Bottom of the lowest band, from local energies, in a monoclinic lattice with space group P2₁

A particle in the infinite continuum has H = −∇² + V, where

V = 0.2 C₁ + 0.1 C₂ + 0.2 C₃ − 0.2 C₄
C₁ = cos x
C₂ = cos z
C₃ = sin x sin y
C₄ = cos y sin z

The coordinates are the phases bᵢ·r of the cell's reciprocal basis, so ∇² = ∂x² + 0.5∂x∂z + 1.25∂y² + 1.5∂z², with energies in units of ħ²b₁²/2m. Reciprocal vectors G = (h, j, l) have integer entries, and |G|² = h² + 0.5hl + 1.25j² + 1.5l². Bound the least energy E₀, which is measured from V's mean.

Bounds are rounded outwards (lower ones down, upper ones up). Percentages come from the printed numbers.

Term by term V ≥ −(0.2×1 + 0.1×1 + 0.2×1 + 0.2×1) = −0.7, and subdividing the cell proves V ≥ v = −0.425. To improve on E₀ ≥ −0.425, write H = (∇ + ∇S)†·(∇ + ∇S) + ε, with S real and periodic. Here ε = V + ∇²S − |∇S|² is the local energy of exp(−S). The first term is nonnegative and annihilates exp(−S), so min ε ≤ E₀ ≤ max ε (Barta).

Build S from C₁, C₂, C₃ and C₄. Each symmetrized wave C below has −∇²C = tC, so its coefficient in ∇Cᵢ·∇Cⱼ is that in CᵢCⱼ times (tᵢ + tⱼ − t)/2.

wave | t | size at most
C₁ | 1 | 1
C₂ | 1.5 | 1
C₃ | 2.25 | 1
C₄ | 2.75 | 1
C₅ = cos(x − z) | 2 | 1
C₆ = cos(x + z) | 3 | 1
C₇ = sin(x − z) sin y | 3.25 | 1
C₈ = sin(x − z) cos y | 3.25 | 1
C₉ = cos 2x | 4 | 1
C₁₀ = sin(x + z) sin y | 4.25 | 1
C₁₁ = sin(x + z) cos y | 4.25 | 1
C₁₂ = cos 2y | 5 | 1
C₁₃ = sin 2x sin y | 5.25 | 1
C₁₄ = cos 2z | 6 | 1
C₁₅ = cos(x − z) sin 2y | 7 | 1
C₁₆ = cos y sin 2z | 7.25 | 1
C₁₇ = cos(x + z) sin 2y | 8 | 1
C₁₈ = cos 2x cos 2y | 9 | 1
C₁₉ = cos 2y cos 2z | 11 | 1

C₁² = 1/2 + (1/2) C₉, so |∇C₁|² = 1/2 − (1/2) C₉
C₁C₂ = (1/2) C₅ + (1/2) C₆, so ∇C₁·∇C₂ = (1/8) C₅ − (1/8) C₆
C₁C₃ = (1/2) C₁₃, so ∇C₁·∇C₃ = −(1/2) C₁₃
C₁C₄ = −(1/2) C₈ + (1/2) C₁₁, so ∇C₁·∇C₄ = −(1/8) C₈ − (1/8) C₁₁
C₂² = 1/2 + (1/2) C₁₄, so |∇C₂|² = 3/4 − (3/4) C₁₄
C₂C₃ = (1/2) C₇ + (1/2) C₁₀, so ∇C₂·∇C₃ = (1/8) C₇ − (1/8) C₁₀
C₂C₄ = (1/2) C₁₆, so ∇C₂·∇C₄ = −(3/4) C₁₆
C₃² = 1/4 − (1/4) C₉ − (1/4) C₁₂ + (1/4) C₁₈, so |∇C₃|² = 9/16 − (1/16) C₉ + (1/16) C₁₂ − (9/16) C₁₈
C₃C₄ = (1/4) C₁₅ − (1/4) C₁₇, so ∇C₃·∇C₄ = −(1/4) C₁₅ + (3/8) C₁₇
C₄² = 1/4 + (1/4) C₁₂ − (1/4) C₁₄ − (1/4) C₁₉, so |∇C₄|² = 11/16 + (1/16) C₁₂ + (1/16) C₁₄ + (11/16) C₁₉

For S = s₁C₁ + s₂C₂ + s₃C₃ + s₄C₄, ε has mean −0.5 s₁² − 0.75 s₂² − 0.5625 s₃² − 0.6875 s₄², and its terms include C₁ times 0.2 − s₁, C₂ times 0.1 − 1.5 s₂, C₃ times 0.2 − 2.25 s₃ and C₄ times −0.2 − 2.75 s₄.

The coefficients 0.2, 1/15, 4/45 and −4/55 would make ∇²S cancel V. Tuned for a term-by-term estimate, S = 0.2 C₁ + 0.067 C₂ + 0.089 C₃ − 0.073 C₄ gives
ε = −0.031486 − 0.0005 C₂ − 0.00025 C₃ + 0.00075 C₄ − 0.00335 C₅ + 0.00335 C₆ − 0.00149075 C₇ − 0.00365 C₈ + 0.0204950625 C₉ + 0.00149075 C₁₀ − 0.00365 C₁₁ − 0.000828125 C₁₂ + 0.0178 C₁₃ + 0.0030336875 C₁₄ − 0.0032485 C₁₅ − 0.0073365 C₁₆ + 0.00487275 C₁₇ + 0.0044555625 C₁₈ − 0.0036636875 C₁₉.
The waves add up to at most 0.08422 in size, so E₀ ≥ −0.1158.

Tuned for the true minimum, S = 0.17 C₁ + 0.063 C₂ + 0.082 C₃ − 0.07 C₄ gives
ε = −0.02457775 + 0.03 C₁ + 0.0055 C₂ + 0.0155 C₃ − 0.0075 C₄ − 0.0026775 C₅ + 0.0026775 C₆ − 0.0012915 C₇ − 0.002975 C₈ + 0.01487025 C₉ + 0.0012915 C₁₀ − 0.002975 C₁₁ − 0.0007265 C₁₂ + 0.01394 C₁₃ + 0.0026705 C₁₄ − 0.00287 C₁₅ − 0.006615 C₁₆ + 0.004305 C₁₇ + 0.00378225 C₁₈ − 0.00336875 C₁₉.
At (π/2, 3π/2, π/2), ε ≈ −0.0618, and subdivision proves −0.0682 ≤ ε ≤ 0.040 everywhere.

Since min ε is concave in S, it can be maximized numerically, and then proved by subdivision. The listed waves join S in order of their terms' sizes in the last ε above. The shortfall is measured from the upper end of −0.030944 ≤ E₀ ≤ −0.030943, which Ritz's method and a Schur complement give in 470 fully symmetric functions (the ground state is positive, so it has that symmetry).

waves in S | rounded coefficients of C₁, C₂, C₃, C₄ | E₀ ≥ | relative shortfall | time
C₁, C₂, C₃ and C₄ | 0.17, 0.063, 0.082, −0.070 | −0.0680 | 120% | 0.1 s
+ C₉, C₁₃ | 0.19, 0.064, 0.086, −0.070 | −0.0507 | 64% | 0.1 s
+ C₁₆, C₁₇, C₁₈ | 0.19, 0.065, 0.088, −0.072 | −0.0432 | 40% | 0.1 s
+ C₅, C₈, C₁₁, C₁₅, C₁₉ | 0.19, 0.065, 0.088, −0.072 | −0.0385 | 24% | 0.2 s
+ C₆, C₇, C₁₀, C₁₂, C₁₄ | 0.20, 0.066, 0.088, −0.073 | −0.0340 | 9.9% | 0.4 s
+ 19 more from the previous row's ε | 0.20, 0.066, 0.089, −0.073 | −0.03172 | 2.5% | 1.3 s

Add one wave to C₁, C₂, C₃ and C₄ and optimize again, for six of the 15 others. C₉ with a rounded coefficient of 0.0040 gives E₀ ≥ −0.0602 (removing 21% of the shortfall), C₁₆ with −0.0012 gives −0.0652 (7.6%) and C₁₇ with 0.00082 gives −0.0655 (6.7%). C₁₃, C₁₈ and C₁₉ each remove little or nothing.

Second-order perturbation theory gives −0.2²×(1/2)/1 − 0.1²×(1/2)/1.5 − 0.2²×(1/4)/2.25 − 0.2²×(1/4)/2.75 ≈ −0.03141, which is provably too low, by about 1.5% of |E₀|.